Free energy of the spin-½ transverse-field Ising antiferromagnet on the square-centred square–octagon lattice at T = 3

The infinite square-centred square–octagon lattice has sites A to E in each cell (x,y). The bonds are A–B, A–C, A–D, A–E(0,−1), B–C, B–D(−1,0), B–E, C–D, C–E, D–E and their translates, where a bare letter means cell 0. Each site has Pauli matrices X, Y, Z, and H is the sum of XᵢXⱼ over bonds and −(1/2) Zᵢ over sites. Bound f = −T ln tr e^(−H/T) per site.

Bounds are rounded outwards (lower ones down, upper ones up). Gaps and their scale Δ come from the printed numbers, and Δ is rounded up.

Cover the lattice with copies of a tile of N sites. The product of their Gibbs states gives Nf ≤ −T ln tr e^(−H_tile/T) + ⟨cut bonds⟩ (Gibbs–Bogoliubov). For a lower bound, put bonds related by H's symmetries in one class, and divide each coupling in the tile by the share of its class that the tiles keep. H is then the mean of that tiling's symmetric images, and as f is concave in H, Nf is at least the scaled tile's free energy.

The tile 1 = A, 2 = B, 3 = C, 4 = D, 5 = E has the trace e^(1.61) + e^(1.59) + e^(1.30) + e^(1.27) + e^(0.89) + … ≈ 47.97, and the cut bonds average zero, so f ≤ −2.3223. It lacks a class of bond, and so gives no lower bound.

These are the bounds from the most compact tiles found, with times that leave out that search.
N | bonds kept | f ≥ | f ≤ | time
5 | 8 of 10 | – | −2.3223 | <0.01 s
10 | 17 of 20 | −2.5320 | −2.3384 | 0.5 s

Now order the sites by y, then x, then letter. Give each a shield, a few earlier sites, and let h be its bonds to earlier sites plus its field. By strong subadditivity, f is at least the mean over sites of ⟨h⟩ − T[S(site and shield) − S(shield)]. Each term alone is at least −T ln λmax(R), where R is e^(−h/T) traced over the site.
A has the earlier neighbour E(0,−1), and R = 2.141. Its shield then grows by D(−1,0), E(1,−1), E(−1,0).
B has the earlier neighbours A, D(−1,0), and R has eigenvalues 2.028 (×2), 2.491 (×2). Its shield then grows by E(1,−1), E(−1,0).
C has the earlier neighbours B, A, and R has eigenvalues 2.028 (×2), 2.491 (×2). Its shield then grows by E(1,−1), E(−1,0).
D has the earlier neighbours C, A, and R has eigenvalues 2.028 (×2), 2.491 (×2). Its shield then grows by B, E(1,−1).
E has the earlier neighbours D, C, B, and R has eigenvalues 2.141 (×6), 3.119 (×2). Its shield then grows by E(−1,0).
So −(3/5) ln(2.141 × 2.491 × 2.491 × 2.491 × 3.119) gives f ≥ −2.79. The Markov entropy decomposition instead minimizes that mean over density matrices that agree wherever their images under H's symmetries overlap, with shields grown to k sites. Its gap to the best tiling's f ≤ −2.3384 is given relative to Δ = 0.309, the most that the best lower bound lets f lie below −T ln 2.
k | unknown averages | f ≥ | gap/Δ | time
1 | 54 | −2.4606 | 40% | 0.3 s
2 | 64 | −2.4370 | 32% | 0.2 s
3 | 191 | −2.4018 | 21% | 0.3 s
4 | 988 | −2.3880 | 16% | 3 s

These are some uncertified averages in the density matrices that attain those bounds, with a dash where none of them holds the sites.
average | k = 1 | k = 2 | k = 4
⟨XX⟩ on A, B | −0.413 | −0.380 | −0.290
⟨XX⟩ on A, C | −0.142 | −0.152 | −0.166
⟨XX⟩ on A, E(0,−1) | −0.413 | −0.396 | −0.325
⟨Z⟩ on A | 0.136 | 0.138 | 0.146
⟨Z⟩ on C | 0.155 | 0.155 | 0.154
⟨XX⟩ on A, D(−1,0) | 0.981 | 0.395 | 0.119
⟨XX⟩ on E(0,−1), D(−1,0) | – | −0.980 | −0.104
⟨XX⟩ on D, B | 0.981 | 0.980 | 0.212

With translations as the only lattice symmetry, k = 3 gives −2.4036. For comparison, the high-temperature series −T ln 2 − (9/8)T⁻¹ + (4/5)T⁻² − (127/192)T⁻³ is no bound. It is set beside the bounds on f here.
T | k = 3 ≥ | tiles ≤ | series
12 | −8.408 | −8.393 | −8.406
6 | −4.332 | −4.302 | −4.327
3 | −2.402 | −2.338 | −2.390
3/2 | −1.607 | −1.475 | −1.630
3/4 | −1.384 | −1.169 | −2.166